Certifying the spin gap of a C₁₂H₁₂ hydrocarbon with one hexagon in the Hubbard model

The molecule is C₁₂H₁₂, with the SMILES C=CC=C(C=C)c1ccccc1. Its 12 carbons, numbered in that order, have one π orbital each, and the 12 bonds are 1–2–3–4–5–6, 7–8–9–10–11–12, 4–7 and 7–12. The Hamiltonian is H = −t Σ hᵢⱼ + U Σ nᵢ↑nᵢ↓, where hᵢⱼ = Σσ (c†ᵢσ cⱼσ + h.c.) hops along a bond. Here t = 1 and U = 1, so energies are in units of t.

For 12 π electrons in this finite lattice model, E(S) is the lowest energy with total spin S. Which spin lies lowest, and by how much?

Bounds are rounded outwards (lower ones down, upper ones up). Gaps and percentages come from the rounded numbers.

The Hückel levels are ±2.243, ±1.770, ±1.298, ±1 (twice) and ±0.388, so 12 free electrons close a shell below a gap of 0.776. Atom by atom, the frontier orbitals are (0.51, 0.20, −0.44, −0.37, 0.17, 0.43, 0.12, 0.21, −0.04, −0.23, −0.04, 0.21) at −0.388 and (0.51, −0.20, −0.44, 0.37, 0.17, −0.43, 0.12, −0.21, −0.04, 0.23, −0.04, −0.21) at 0.388. Atoms 1, 3, 5, 7, 9 and 11 form one sublattice, against six in the other, so Lieb's theorem gives S = 0, but not the size of the gap. The table has the first four of the seven possible spins.

S | multiplets | free electrons | E(S) ≤ (Lanczos vector)
0 | 226,512 | −15.40 | −12.631
1 | 382,239 | −14.62 | −11.998
2 | 196,625 | −12.62 | −10.340
3 | 44,044 | −10.62 | −8.632

The trial states suggest Δ = E(1) − E(0) ≈ 0.633, but a positive lower bound on Δ needs a lower bound on E(1) above −12.631. We minimize ⟨H⟩ over moments for which ⟨A†B⟩ is a positive semidefinite matrix, and verify the dual solution in interval arithmetic. The sector enters as ⟨A†Z⟩ = 0 for Z = Σnᵢ − 12 and the total Sᶻ − S and S⁺, which annihilate a multiplet's top state. Moments are averaged over particle–hole conjugation and the symmetry (8↔12, 9↔11). Rung 0 draws A and B from 1, cᵢσ, nᵢ, nᵢ↑nᵢ↓, cᵢ↑cᵢ↓ and the spins Sᵢ, and each later rung adds a family, all together with adjoints, spin-rotated images and i ↔ j.

rung | added | moments | seconds | E(0) ≥ | E(1) ≥ | Δ ≥ | Δ ≤
0 | – | 228 and 402 | 0.3 | −15.399 | −14.623 | −1.992 | 3.401
1 | nᵢ↓cᵢ↑ on the 12 atoms | 296 and 544 | 0.4 | −12.780 | −12.177 | 0.454 | 0.782
2 | Sᶻᵢcⱼ↑ + S⁻ᵢcⱼ↓ on the 12 bonds | 524 and 1032 | 1.5 | −12.698 | −12.077 | 0.554 | 0.700
3 | Sᶻᵢcₖ↑ + S⁻ᵢcₖ↓ on the 14 pairs i, k two bonds apart | 964 and 1955 | 6.5 | −12.666 | −12.057 | 0.574 | 0.668
4 | c†ᵢσ cⱼσ′ and cᵢσ cⱼσ′ on the 12 bonds | 1230 and 2553 | 14 | −12.664 | −12.054 | 0.577 | 0.666
5 | c†ⱼ↓cᵢ↑cᵢ↓ on the 12 bonds | 1689 and 3527 | 29 | −12.655 | −12.034 | 0.597 | 0.657

Rung 1 is the first to prove Δ > 0, and the last bracket is 9.5% as wide as the expected gap. For the other spins, rung 1 without the condition on S⁺ gives E(S) ≥ −10.696 for all S ≥ 2. So the ground state is a singlet, and these bounds put every other spin at least 0.597 higher. The differences of each rung's two lower bounds, 0.603, 0.621, 0.609, 0.610 and 0.621 from rung 1 on, are only estimates. At rung 3, a rotation-invariant mixture with only ⟨S²⟩ ≥ 2 has 964 moments and gives E(1) ≥ −12.665, a loss of 0.608. Keeping Sᶻ = 1 but dropping the condition on S⁺ gives −12.057, with no loss at these digits.

Some uncertified moments at rung 5, beside the symmetry-averaged trial states', are:

moment | S = 0, optimum | S = 0, trial | S = 1, optimum | S = 1, trial
⟨Sᶻ₁⟩ | 0.000 | 0.000 | 0.287 | 0.294
⟨Sᶻ₂⟩ | 0.000 | 0.000 | 0.012 | 0.011
⟨Sᶻ₃⟩ | 0.000 | 0.000 | 0.191 | 0.195
⟨Sᶻ₄⟩ | 0.000 | 0.000 | 0.140 | 0.148
⟨Sᶻ₅⟩ | 0.000 | 0.000 | 0.006 | 0.001
⟨Sᶻ₆⟩ | 0.000 | 0.000 | 0.217 | 0.224
⟨Sᶻ₇⟩ | 0.000 | 0.000 | 0.005 | 0.0003
⟨Sᶻ₈⟩ | 0.000 | 0.000 | 0.049 | 0.047
⟨h₁₂⟩ | 1.668 | 1.680 | 1.250 | 1.238
⟨h₂₃⟩ | 0.998 | 0.987 | 1.361 | 1.377
⟨h₃₄⟩ | 1.411 | 1.424 | 0.780 | 0.754
⟨h₄₅⟩ | 0.875 | 0.869 | 1.153 | 1.163
⟨h₄₇⟩ | 0.789 | 0.777 | 0.933 | 0.929
⟨h₅₆⟩ | 1.726 | 1.734 | 1.413 | 1.414
⟨h₇₈⟩ | 1.202 | 1.208 | 1.123 | 1.130
⟨h₈₉⟩ | 1.338 | 1.340 | 1.356 | 1.366
electrons per orbital at −1.000 | 1.980 | 1.983 | 1.969 | 1.981
electrons per orbital at −0.388 | 1.942 | 1.957 | 1.032 | 1.008
electrons per orbital at 0.388 | 0.058 | 0.043 | 0.968 | 0.992
electrons per orbital at 1.000 | 0.020 | 0.017 | 0.031 | 0.019

For other values of U the first rungs give these lower bounds on Δ.

U | E(0) ≤ | E(1) ≤ | difference | rung 1 | rung 2 | rung 3 | rung 4
2 | −10.330 | −9.806 | 0.524 | 0.015 | 0.302 | 0.356 | 0.363
4 | −7.051 | −6.688 | 0.363 | −0.619 | −0.100 | 0.040 | 0.047
8 | −3.987 | −3.789 | 0.198 | −0.812 | −0.291 | −0.084 | −0.081
16 | −2.071 | −1.970 | 0.101 | −0.545 | −0.205 | −0.040 | −0.038